A donor in a parabolic wire and a transverse magnetic field

The confinement has ω_x = 0.25 and ω_z = 0.25, and B = 0.5 lies along z. In effective atomic units and without spin, H = ½(p + A)² + 0.03125x² + 0.03125z² − 1/r, with A = (0, ½x, 0). Enclose E, the lowest level with even parity under (x, y) → (−x, −y) and odd parity under z → −z, in the 3D continuum.

Bounds, including intermediate ones, are rounded outwards (lower ones down, upper ones up). Gaps and percentages come from the printed numbers.

Expanded, H = H₀ − 1/r with H₀ = ½p² + (5/32)x² + 0.03125z² + ½x p_y. Its normal modes have Ω⁴ − 0.3125Ω² = 0, or Ω = 0 and 0.5590; Ω = 0.25 along z, with one quantum of 0.25 for the odd parity. So its spectrum in the sector starts at E₀ ≈ 0.6545.

By the diamagnetic inequality in the half-space z > 0, 0.245(p + A)² − 1/r ≥ −0.125/0.49. The rest of H is at least 0.4234, so E ≥ 0.1682. Giving 0.095p² to the attraction puts its level n = 2 at −0.125/0.19. Then H₀ − 0.095p² has Ω⁴ − 0.253125Ω² = 0, or Ω = 0 and 0.5031; Ω = 0.225 along z, with one quantum of 0.225 for the odd parity, so it's at least 0.5890. Together, E ≥ −0.0689. From above, the trial function r e^(−λr) with nℓ, m = 2p, 0 has ⟨H⟩ = 0.5λ² − 0.5λ + 0.375/λ², and λ = 1.1 gives E ≤ 0.3650.

To prove E ≥ ε, show that H − ε has no negative eigenvalue. For a share t of the kinetic energy, write H − ε = [t(p² + λ²)/2 − 1/r] + W. The bracket is diagonal in the Sturmians, which are Coulomb functions with the common exponent λ and ⟨1/r⟩ = 1. Its entries are tλn − 1, with n = radial nodes + ℓ + 1, so only the first few are negative. If W ≥ 0, then W ≥ WP(PWP)⁻¹PW for any projector P (Aronszajn), and with P on a few Sturmians that leaves a finite matrix. For one function φ, with w = ⟨s, Wφ⟩ on each Sturmian s, the determinant changes sign, so that one negative eigenvalue is lifted, if ⟨φ, Wφ⟩ + Σw²/(tλn − 1) < 0. Sturmians left out of a table have w = 0.

Take t = 0.2, λ = 2 and ε = 0.185. Then H₀ − 0.1p² has Ω⁴ − 0.25Ω² = 0, or Ω = 0 and 0.5; Ω = 0.22361 along z, with one quantum of 0.22361 for the odd parity, so it's at least 0.58541. That is at least ε + tλ²/2 = 0.585, so W ≥ 0. For the single Sturmian φ with nℓ, m = 2p, 0,
  Wφ = [3.2/r − 2.185 + (5/32)x² + 0.03125z² + ½x p_y]φ.
The table has each operator's element between s and φ at λ = 1. By scaling, w is their sum with the weights −2.185/2 = −1.0925, 0.15625/2³ ≈ 0.019531, 0.03125/2³ ≈ 0.0039063 and 0.5/2 = 0.25, plus 3.2 for s = φ.
s (nℓ, m) | overlap | x² | z² | x p_y | w | tλn − 1 | w²/(tλn − 1)
2p, 0 | 2 | 3 | 9 | 0 | 1.109 | −0.2 | −6.149
3p, 0 | −1 | −9/2 | −27/2 | 0 | 0.9519 | 0.2 | 4.531
4p, 0 | 0 | 9√10/10 | 27√10/10 | 0 | 0.08894 | 0.6 | 0.01318
4f, 2 | 0 | 2√3 | 0 | √3/2 | 0.2842 | 0.6 | 0.1346
4f, 0 | 0 | −6√10/5 | 12√10/5 | 0 | −0.04447 | 0.6 | 0.0033
4f, −2 | 0 | 2√3 | 0 | −√3/2 | −0.1488 | 0.6 | 0.03690
5p, 0 | 0 | −3√5/10 | −9√5/10 | 0 | −0.02096 | 1 | 4.4e-4
5f, 2 | 0 | −√6/2 | 0 | 0 | −0.02392 | 1 | 5.7e-4
5f, 0 | 0 | 3√5/5 | −6√5/5 | 0 | 0.01572 | 1 | 2.5e-4
5f, −2 | 0 | −√6/2 | 0 | 0 | −0.02392 | 1 | 5.7e-4
The last column and ⟨φ, Wφ⟩ = 1.109 add up to −0.32 < 0. That lifts the bracket's only negative entry, so E ≥ 0.185.

A mixture φ = Σ c·s does better, at t = 0.18, λ = 2 and ε = 0.215. Then H₀ − 0.09p² has Ω⁴ − 0.25625Ω² = 0, or Ω = 0 and 0.506211; Ω = 0.226385 along z, with one quantum of 0.226385 for the odd parity, so it's at least 0.59268. That covers ε + tλ²/2 = 0.575. With ⟨X⟩ for ⟨s, Xφ⟩ at λ = 2,
  w = ⟨s, Wφ⟩ = 1.64·n·c − 2.215⟨1⟩ + 0.15625⟨x²⟩ + 0.03125⟨z²⟩ + 0.5⟨x p_y⟩.
s (nℓ, m) | c | ⟨1⟩ | ⟨x²⟩ | ⟨z²⟩ | ⟨x p_y⟩ | w | tλn − 1 | w²/(tλn − 1)
2p, 0 | 5 | 6.000 | 3.000 | 9.000 | 0 | 3.860 | −0.28 | −53.21
3p, 0 | −2 | −5.5000 | −5.8125 | −17.438 | 0 | 0.8894 | 0.08 | 9.888
4p, 0 | 0 | 1.581 | 5.336 | 16.01 | 0 | −2.168 | 0.44 | 10.68
4f, 2 | 0 | 0 | 4.330 | 0 | 3.031 | 2.192 | 0.44 | 10.92
4f, 0 | 0 | 0 | −4.743 | 9.487 | 0 | −0.4446 | 0.44 | 0.4492
4f, −2 | 0 | 0 | 4.330 | 0 | −3.031 | −0.8389 | 0.44 | 1.599
5p, 0 | 0 | 0 | −2.432 | −7.295 | 0 | −0.6080 | 0.8 | 0.4621
5f, 2 | 0 | 0 | −2.909 | 0 | −1.225 | −1.067 | 0.8 | 1.423
5f, 0 | 0 | 0 | 3.186 | −6.373 | 0 | 0.2987 | 0.8 | 0.11
5f, −2 | 0 | 0 | −2.9088 | 0 | 1.2247 | 0.1579 | 0.8 | 0.031
6p, 0 | 0 | 0 | 0.4437 | 1.331 | 0 | 0.1109 | 1.16 | 0.011
6f, 2 | 0 | 0 | 0.6495 | 0 | 0 | 0.1015 | 1.16 | 0.0089
6f, 0 | 0 | 0 | −0.7115 | 1.423 | 0 | −0.06670 | 1.16 | 0.0038
6f, −2 | 0 | 0 | 0.6495 | 0 | 0 | 0.1015 | 1.16 | 0.0089
Here Σ cw = 17.52 and the last column sums to −17.62. Their total is negative, so E ≥ 0.215.

Now P takes all Sturmians with n ≤ N. The upper bound is Rayleigh–Ritz's in the same shells, with its own λ, and both are checked in interval arithmetic.
N | functions | λ | t | lower | upper | gap/binding | seconds, given λ
2 | 1 | 2 | 0.2 | 0.185 | 0.37 | 0.45 | 0.01
3 | 2 | 1.9 | 0.197 | 0.228 | 0.334 | 0.26 | 0.01
4 | 6 | 1.9 | 0.1936 | 0.2380 | 0.266 | 0.068 | 0.02
6 | 19 | 1.9 | 0.1914 | 0.24291 | 0.2479 | 0.012 | 0.03
8 | 44 | 1.9 | 0.1912 | 0.24350 | 0.24455 | 0.0026 | 0.05
11 | 110 | 1.9 | 0.1911 | 0.243667 | 0.243851 | 4.5e-4 | 0.2
15 | 280 | 1.9 | 0.191 | 0.243745 | 0.2437630 | 4.4e-5 | 0.5
18 | 489 | 2.5 | 0.11 | 0.2437588 | 0.2437603 | 3.7e-6 | 0.8
With E₀ ≈ 0.654508497, the binding energy obeys 0.4107481 ≤ E₀ − E ≤ 0.4107497, and relative gaps use its lower end. The earlier lower bounds fall short of the best upper one by 18% (diamagnetic inequality), 76% (shared kinetic energy), 14% (one-function projection) and 7.0% (mixture).

Keeping only the lowest angular momenta, at N = 15 and the same λ, with t searched afresh:
max ℓ | its weight in ψ at N = 18 (uncertified) | lower | upper
1 | 0.9254 | 0.230 | 0.327
3 | 0.0676 | 0.2424 | 0.256
5 | 0.0061 | 0.24342 | 0.2458
7 | 7.1e-4 | 0.24361 | 0.24412
9 | 9.4e-5 | 0.243703 | 0.243824

The best Ritz function's moments (uncertified), with the first trial's in brackets, are ⟨1/r⟩ ≈ 0.478 (0.550), ⟨x²⟩ ≈ 1.04 (1.24), ⟨y²⟩ ≈ 1.57 (1.24), ⟨z²⟩ ≈ 4.18 (3.72) and ⟨L_z⟩ ≈ 0.106 (0).

Varying a factor on the confining frequencies:
factor | E₀ | binding at least | at most
0.7 | 0.5274 | 0.37580 | 0.37585
1 | 0.6545 | 0.41074 | 0.41075
1.4 | 0.8302 | 0.44858 | 0.44861

The sector's lowest level of H + gz² is concave in g, and its slope is the mean ⟨z²⟩. So the chords between lower bounds at ±g and E ≤ 0.2437603 enclose that mean.
g | lower at g | lower at −g | mean ≥ | ≤
0.009 | 0.2796481 | 0.2039813 | 3.98 | 4.42
0.0009 | 0.2475007 | 0.2399787 | 4.156 | 4.202
0.00009 | 0.2441347 | 0.2433826 | 4.160 | 4.197